Stark shift of 3-methoxypyrrole at 10 kV/cm

Treat 3-methoxypyrrole (SMILES COc1cc[nH]c1), with the dihedral C(also bonded to H and N)–C–O–C near 180°, as a rigid rotor with principal axes a, b and c, ignoring nuclear spin and any torsion or inversion (whose tunnelling can average away a component of a real dipole). Its calculated dipole (B3LYP/def2-SVPD) is 1.37 D along the a axis and 0.51 D along the b axis. With no angular momentum about the field, a state is a function of the field's direction n = (x, y, z) in the frame (a, b, c). In GHz, with its rounded rotational constants, a coupling of 0.5034 per D·kV/cm and L = −i n×∇ on the unit sphere,

H = 7.48 L_x² + 1.99 L_y² + 1.59 L_z² − 6.9x − 2.57y.

Bound its lowest eigenvalue E, and how well 10 kV/cm orients the dipole. All claims are about this model, not about experiment.

Bounds, including derived ones and any figure marked "at least", are rounded outwards (lower ones down, upper ones up), and the field term's minimum is rounded down. Gaps and percentages come from the printed bounds.

The field term alone gives E ≥ −7.36308. To use the kinetic energy, take Barta's bound E ≥ min Hψ/ψ with ψ = exp(k·n). The linear part of this local energy is (3.58k_x − 6.9)x + (9.07k_y − 2.57)y, when k_z = 0, and the rest is −7.48(n×k)_x² − 1.99(n×k)_y² − 1.59(n×k)_z². Cancelling the linear part, with k ≈ (1.93, 0.283, 0), proves E ≥ −8.00, worse than before. The better choice k = (1.04, 0.2, 0) has

Hψ/ψ ≈ −3.1768x − 0.756y − 0.0636x² + 0.6614xy − 1.7197y² − 2.4516z².

Add 2.452(x² + y² + z² − 1), which is zero, and complete the squares:

2.388(x + 0.1385y − 0.665)² + 0.6865(y − 0.2302)² + 0.000416z² − 3.5448.

Done in exact fractions, this gives E ≥ −3.545.

From above, k = (1.3, 0.24, 0) has |⟨n⟩| = coth 2|k| − 1/(2|k|) = 0.631932, with |k| = 1.32197, and energy (0.631932/1.32197)(1.79·1.3² + 4.535·0.24² − 6.9·1.3 − 2.57·0.24). Hence E ≤ −3.011.

For a convergent ladder, keep the spherical harmonics up to J, and within the rest replace the field term by its minimum, about −7.36308. That lowers H and leaves only shell J + 1 coupled; higher shells lie above 1.59(J + 2)(J + 3) − 7.36308. At J = 0 the coupled levels solve E = −6.9²/[3(−3.783 − E)] − 2.57²/[3(1.707 − E)], the rest of shell 1 lies at 2.107, and the bound is the least of all these.

J | lower | Ritz (upper) | gap/|E| | time
0 | −6.4 | 0 | 211% | 5 ms
1 | −3.38 | −2.70 | 22% | 5 ms
2 | −3.041 | −3.022 | 0.63% | 7 ms
3 | −3.03537 | −3.03515 | 0.0072% | 6 ms
4 | −3.0353249 | −3.0353237 | 4.0×10⁻⁵% | 7 ms
5 | −3.0353248 | −3.0353247 | 3.3×10⁻⁶% | 9 ms

So the exponentials miss E by 17% from below and 0.80% from above, and the ladder passes them at J = 1 and J = 2. Second-order perturbation theory, −(6.9²/3.58 + 2.57²/9.07)/3 = −4.68, is too low by at least 1.6. Harmonic libration about the field, with quanta 4.839 and 6.257, gives half their sum less 7.36308, or −1.815, too high by at least 1.2. Taken alone, the dipole along a gives [−2.8867, −2.8866] and the dipole along b gives [−0.23863, −0.23862]; their sum is too low by at least 0.089.

E is concave in the field, and its slope against the relative field is −√(6.9² + 2.57²)⟨cos⟩, for the angle between dipole and field. At 9.9 and 10.1 kV/cm it is at least −2.9895 and −3.0813, against at most −3.03532 midway. So (−2.9895 + 3.03532)/0.01 ≤ √(6.9² + 2.57²)⟨cos⟩ ≤ (−3.03532 + 3.0813)/0.01, and for 3-methoxypyrrole ⟨cos⟩ lies in [0.6222, 0.6245]. The last Ritz state has ⟨n⟩ = (0.622, 0.115, 0), uncertified, for a dipole along (0.937, 0.349, 0). The next eigenvalue of this H, 3.58 above E without a field, lies in [4.335385, 4.335386] by the last row's matrices, which is 7.37070 to 7.37072 above it.

Gaps and ratios use the printed bounds unless stated. Intermediate decimals and uncertified values are each rounded from full precision. The comparisons with E use the table's best bounds, which are tighter than the worked exponentials'.